The saturation field of the Hubbard model on a chain with four-rings and four sites per cell

Spin-½ electrons move on an infinite one-dimensional lattice with sites A, B, C and D in each cell. Each cell's bonds, with the far end's cell offset in brackets, are of four types:
  α: A–C
  β: A–D, B–C
  γ: B–D
  δ: B–B(1), D–D(1)
Coordination numbers are 2 for A and C, and 4 for B and D.

  H = −Σ_bonds t T_ij + Σ_sites (U/2) q_i²,

with T_ij = Σ_σ (c†_iσ c_jσ + h.c.) and q_i = n_i − 1. Here t = 1 and U = 12. There is n = 1 electron per site. A field adds −ω times the total Sᶻ. What is the least ω = ω_c at which the state with all spins up is a ground state?

Bounds are rounded outwards (lower ones down, upper ones up), and Lanczos's values of Δ up; a tiny safety margin can shift even round values. Percentages come from the printed bounds.

A lower bound on ω_c. The polarized state cannot hop, and is an eigenstate of H with energy 0 per site. If one flipped spin changes H by Δ, a dilute gas of them wins for ω < −Δ. Apply S⁻_A + 3 S⁻_B − S⁻_C − 3 S⁻_D, summed over the cells R with phase exp(ikR) at k = π. Lanczos's recursion from this state has the diagonal elements 0, 12, 8820/737, ≈11.624, ≈8.5568 and squared couplings 14.4, 737/45, ≈13.182, ≈13.960. Numbers marked ≈ are rounded from exact fractions, which the later steps use. Two vectors give Δ = 6 − √(36 + 14.4) ≤ −1.0992, and further ones −1.2039, −1.2135 and −1.2148.
A larger basis has every configuration, up to translation, that H reaches in a few steps from a flip within one site. With 160 of them, the lowest Δ is about −0.670 at k = 0, −0.695 at π/6, −0.777 at π/3, −0.913 at π/2, −1.063 at 2π/3, −1.177 at 5π/6 and −1.219 at π. At k = π the proved bounds are:
steps | configurations | ω_c is at least
1 | 16 | 1.1043
2 | 36 | 1.2097
3 | 64 | 1.2183
4 | 96 | 1.2189
Going on to 352 configurations adds nothing at this precision.
The flip can also fall apart. A hole at k = π changes H by at most 2.5858, and a distant down electron at k = 0 by at most 2.5858, which together prove nothing.

An upper bound. Spread the terms of one cell of H − ωSᶻ over equivalent places in a cluster operator h, or in several (I, II, …). The whole is then a positive sum of symmetric copies of these, so if all spins up is lowest in each, it is an exact ground state. The table has the least ω for which this was proved, with each type of term's total shared equally and with the shares optimized. In equal sharing, each of several clusters counts once for every symmetric copy that it has per cell. The equivalent sites are A ~ C and B ~ D. Sites are named by position, so B1 is site B of cell 1.
row | sites | bonds | equal weights | optimized | excess over 1.2189 | seconds
(a) | A0 C0; B0 D0; A0 D0; B0 B1 | 1α; 1γ; 1β; 1δ | 4.001 | 2.887 | 137% | 0.1
(b) | A0 B0 C0; B0 D0 B1 | 1α 1β; 1γ 1δ | 3.656 | 2.119 | 74% | 0.1
(c) | A0 B0 C0 D0; B0 D0 B1 D1 | 1α 2β 1γ; 2γ 2δ | 2.898 | 1.951 | 60% | 0.1
(d) | A0 B0 C0 D0; A0 B0 C0 B1 | 1α 2β 1γ; 1α 1β 1δ | 6.135 | 2.677 | 120% | 0.4
(e) | A0 B0 C0 D0 B1 | 1α 2β 1γ 1δ | 2.890 | 1.941 | 59% | 0.3
(f) | A0 B0 C0 D0 B1 D1 | 1α 2β 2γ 2δ | 1.882 | 1.796 | 47% | 0.6
(g) | B0 A1 B1 C1 D1 B2 | 1α 2β 1γ 2δ | 2.792 | 1.523 | 25% | 0.8
(h) | A0 B0 C0 D0 A1 B1 D1 | 1α 3β 2γ 2δ | 1.831 | 1.788 | 47% | 4
(i) | B0 D0 A1 B1 C1 D1 B2 | 1α 2β 2γ 3δ | 2.141 | 1.436 | 18% | 3

Row (a), with sites numbered from 1 as listed, has bonds α 12 in I, γ 12 in II, β 12 in III and δ 12 in IV. At ω = 2.89, take
  h on I = −T_12 + 1.248(q_1² + q_2²)/2 − 2.946(Sᶻ_1 + Sᶻ_2)/2.
  h on II = −T_12 + 4.028(q_1² + q_2²)/2 − 1.65(Sᶻ_1 + Sᶻ_2)/2.
  h on III = −2 T_12 + 10.752 q_1² − 0.085 q_2² − 2.834 Sᶻ_1 − 0.829 Sᶻ_2.
  h on IV = −2 T_12 + 8.057(q_1² + q_2²)/2 − 3.301(Sᶻ_1 + Sᶻ_2)/2.
All spins up has −1.473, −0.825, −1.8315 and −1.6505. With Sᶻ lower by ½, 1, 3/2, … the lowest levels exceed that by about 0.36, 0.002, 1.83, 2.95 on I; 1.43, 0.0007, 2.25, 1.65 on II; 0.0008, 0.002, 2.77, 3.66 on III; 2.85, 0.002, 4.50, 3.30 on IV. So ω_c ≤ 2.89. The table's 2.887 has a separate certificate, not shown, with less rounded coefficients.

Row (b) has bonds α 13, β 23 in I and γ 12, δ 13 in II. At ω = 2.12, take
  h on I = −T_13 − 2 T_23 + 1.037 q_1² + 10.963 q_3² − 0.082 q_2² − 0.514 Sᶻ_1 − 3.726 Sᶻ_3 − 0.829 Sᶻ_2.
  h on II = −T_12 − 2 T_13 + 9.617 q_1² − 0.125 q_2² + 2.59 q_3² − 1.705 Sᶻ_1 − 0.467 Sᶻ_2 − 1.239 Sᶻ_3.
All spins up has −2.5345 and −1.7055. The levels exceed that by about 0.0006, 0.0009, 0.33, 0.44, 4.15, 5.07 on I; 0.00008, 0.0005, 0.21, 0.52, 2.92, 3.41 on II. So ω_c ≤ 2.12. The table's 2.119 has a separate certificate.

Row (f) has bonds α 13, β 14 23, γ 24 56, δ 25 46. At ω = 1.8, take
  h = −T_13 − 2(T_14 + T_23)/2 − 1.066 T_24 + 0.066 T_56 − 2(T_25 + T_46)/2 + 12(q_1² + q_3²)/2 + 12.21(q_2² + q_4²)/2 − 0.21(q_5² + q_6²)/2 − 3.6(Sᶻ_1 + Sᶻ_3)/2 − 2.389(Sᶻ_2 + Sᶻ_4)/2 − 1.211(Sᶻ_5 + Sᶻ_6)/2.
All spins up has −3.6. The levels exceed that by about 0.0009, 0.002, 0.01, 0.07, 0.80, 1.34, 2.25, 2.84, 4.19, 4.81, 6.58, 7.20. So ω_c ≤ 1.8. The table's 1.796 has a separate certificate.

Row (g) has bonds α 24, β 25 34, γ 35, δ 13 36. At ω = 1.53, take
  h = −T_24 − 0.139 T_25 − 1.861 T_34 − T_35 − 2(T_13 + T_36)/2 + 1.009 q_2² + 10.991 q_4² + 1.434(q_1² + q_6²)/2 + 9.708 q_3² + 0.858 q_5² − 0.524 Sᶻ_2 − 2.536 Sᶻ_4 − 0.889(Sᶻ_1 + Sᶻ_6)/2 − 1.704 Sᶻ_3 − 0.467 Sᶻ_5.
All spins up has −3.06. The levels exceed that by about 0.65, 0.004, 0.72, 0.30, 1.06, 0.64, 1.47, 1.04, 3.17, 2.91, 6.27, 6.12. So ω_c ≤ 1.53. The table's 1.523 has a separate certificate.

Row (i) is best, and equal weights reach only 1.831. Result: 1.2189 ≤ ω_c ≤ 1.436. So no larger complex can lie more than 0.2171 per flip below the best of the trial states. The upper bound comes from row (i), by a separate certificate that is not shown.